Keeping one direction of a positive remainder for a quadratic-plus-quartic potential in two dimensions

(a) A particle in two dimensions has H = −∇² + V with V = r⁴/4 + r²/2 (ħ²/2m = 1). E₀ is its lowest energy with angular momentum ℓ = 2. Compare V with a solvable potential, then improve that bound by the Cauchy–Schwarz inequality.
(b) As in (a), with V = 9r⁴ + r²/2.

Bounds are rounded outwards (lower ones down, upper ones up). Percentages come from the rounded numbers as printed.

(a) Writing ψ = r²e^(2iθ)f(r) makes f a radial function in 6 dimensions, with ∇²f = f″ + 5f′/r and weight r⁵.

With the harmonic potential V₀ = 9r²/4, H₀ has levels eₙ = (3/2)(4n + 6). It has φ = e^(−3r²/4) at energy e₀ = 9 and a gap Δ = 6 above it. The remainder P = V − V₀ + 49/16 is nonnegative,
  V − V₀ + 49/16 = r⁴/4 − 7r²/4 + 49/16 = (1/4)(r² − 7/2)² ≥ 0
and dropping it gives E₀ ≥ 9 − 49/16 = 95/16.

Keep instead P ≥ |Pφ⟩⟨Pφ|/⟨P⟩ and H₀ ≥ e₀ + Δ(1 − |φ⟩⟨φ|). Their sum exceeds e₀ by at least the lower eigenvalue δ of a 2 × 2 matrix on the span of φ and Pφ, with trace Δ + ⟨P²⟩/⟨P⟩ and determinant Δ⟨P⟩. Averaging over the normalized φ², ⟨rⁿ⁺²⟩/⟨rⁿ⟩ = (n + 6)/3, so ⟨r²⟩ = 2, ⟨r⁴⟩ = 16/3, ⟨r⁶⟩ = 160/9 and ⟨r⁸⟩ = 640/9. Then
  ⟨P⟩ = ⟨r⁴/4 − 7r²/4 + 49/16⟩ = 4/3 − 7/2 + 49/16 = 43/48
  ⟨P²⟩ = ⟨r⁸/16 − 7r⁶/8 + 147r⁴/32 − 343r²/32 + 2401/256⟩ = 40/9 − 140/9 + 49/2 − 343/16 + 2401/256 = 3065/2304
  trace = 6 + (3065/2304)/(43/48) = 15449/2064 and determinant = 43/8
so E₀ ≥ 95/16 + δ = 95/16 + 15449/4128 − √((15449/4128)² − 43/8) > 6.742. From above, φ itself gives E₀ ≤ 95/16 + 43/48 = 41/6 < 6.834.

Take f = (1 + 3r²/5)φ with φ = e^(−9r²/10), so that f′/φ = −27r³/25 − 3r/5. Averaging over the normalized φ², ⟨rⁿ⁺²⟩/⟨rⁿ⟩ = 5(n + 6)/18, so ⟨r²⟩ = 5/3, ⟨r⁴⟩ = 100/27, ⟨r⁶⟩ = 2500/243 and ⟨r⁸⟩ = 25000/729. Then
  norm = ⟨9r⁴/25 + 6r²/5 + 1⟩ = 4/3 + 2 + 1 = 13/3
  kinetic = ⟨729r⁶/625 + 162r⁴/125 + 9r²/25⟩ = 12 + 24/5 + 3/5 = 87/5
  potential = ⟨9r⁸/100 + 12r⁶/25 + 17r⁴/20 + r²/2⟩ = 250/81 + 400/81 + 85/27 + 5/6 = 1945/162
and E₀ ≤ (87/5 + 1945/162)/(13/3) = 23819/3510 < 6.787.

So 6.742 ≤ E₀ ≤ 6.787, a gap of 0.66% of the height above the bottom of the well. Numerically (uncertified) E₀ ≈ 6.7729. On the same scale the lower bounds 5.937 and 6.742 miss it by 12% and 0.46%, and the upper bounds 6.834 and 6.787 by 0.90% and 0.21%. The projection recovers 96% of what dropping P lost.

(b) With the harmonic potential V₀ = 81r²/4, H₀ has levels eₙ = (9/2)(4n + 6). It has φ = e^(−9r²/4) at energy e₀ = 27 and a gap Δ = 18 above it. The remainder P = V − V₀ + 87/8 is nonnegative,
  V − V₀ + 87/8 = 9r⁴ − 79r²/4 + 87/8 = 9(r² − 79/72)² + 23/576 ≥ 0
and dropping it gives E₀ ≥ 27 − 87/8 = 129/8.

Averaging over the normalized φ², ⟨rⁿ⁺²⟩/⟨rⁿ⟩ = (n + 6)/9, so ⟨r²⟩ = 2/3, ⟨r⁴⟩ = 16/27, ⟨r⁶⟩ = 160/243 and ⟨r⁸⟩ = 640/729. Then
  ⟨P⟩ = ⟨9r⁴ − 79r²/4 + 87/8⟩ = 16/3 − 79/6 + 87/8 = 73/24
  ⟨P²⟩ = ⟨81r⁸ − 711r⁶/2 + 9373r⁴/16 − 6873r²/16 + 7569/64⟩ = 640/9 − 6320/27 + 9373/27 − 2291/8 + 7569/64 = 27779/1728
  trace = 18 + (27779/1728)/(73/24) = 122387/5256 and determinant = 219/4
so E₀ ≥ 129/8 + δ = 129/8 + 122387/10512 − √((122387/10512)² − 219/4) > 18.778. From above, φ itself gives E₀ ≤ 129/8 + 73/24 = 115/6 < 19.167.

Take f = (1 + 4r²/3)φ with φ = e^(−8r²/3), so that f′/φ = −64r³/9 − 8r/3. Averaging over the normalized φ², ⟨rⁿ⁺²⟩/⟨rⁿ⟩ = 3(n + 6)/32, so ⟨r²⟩ = 9/16, ⟨r⁴⟩ = 27/64, ⟨r⁶⟩ = 405/1024 and ⟨r⁸⟩ = 3645/8192. Then
  norm = ⟨16r⁴/9 + 8r²/3 + 1⟩ = 3/4 + 3/2 + 1 = 13/4
  kinetic = ⟨4096r⁶/81 + 1024r⁴/27 + 64r²/9⟩ = 20 + 16 + 4 = 40
  potential = ⟨16r⁸ + 224r⁶/9 + 31r⁴/3 + r²/2⟩ = 3645/512 + 315/32 + 279/64 + 9/32 = 11061/512
and E₀ ≤ (40 + 11061/512)/(13/4) = 31541/1664 < 18.955.

So 18.778 ≤ E₀ ≤ 18.955, a gap of 0.93% of the height above the bottom of the well. Numerically (uncertified) E₀ ≈ 18.9363. On the same scale the lower bounds 16.125 and 18.778 miss it by 15% and 0.84%, and the upper bounds 19.167 and 18.955 by 1.2% and 0.099%. The projection recovers 94% of what dropping P lost.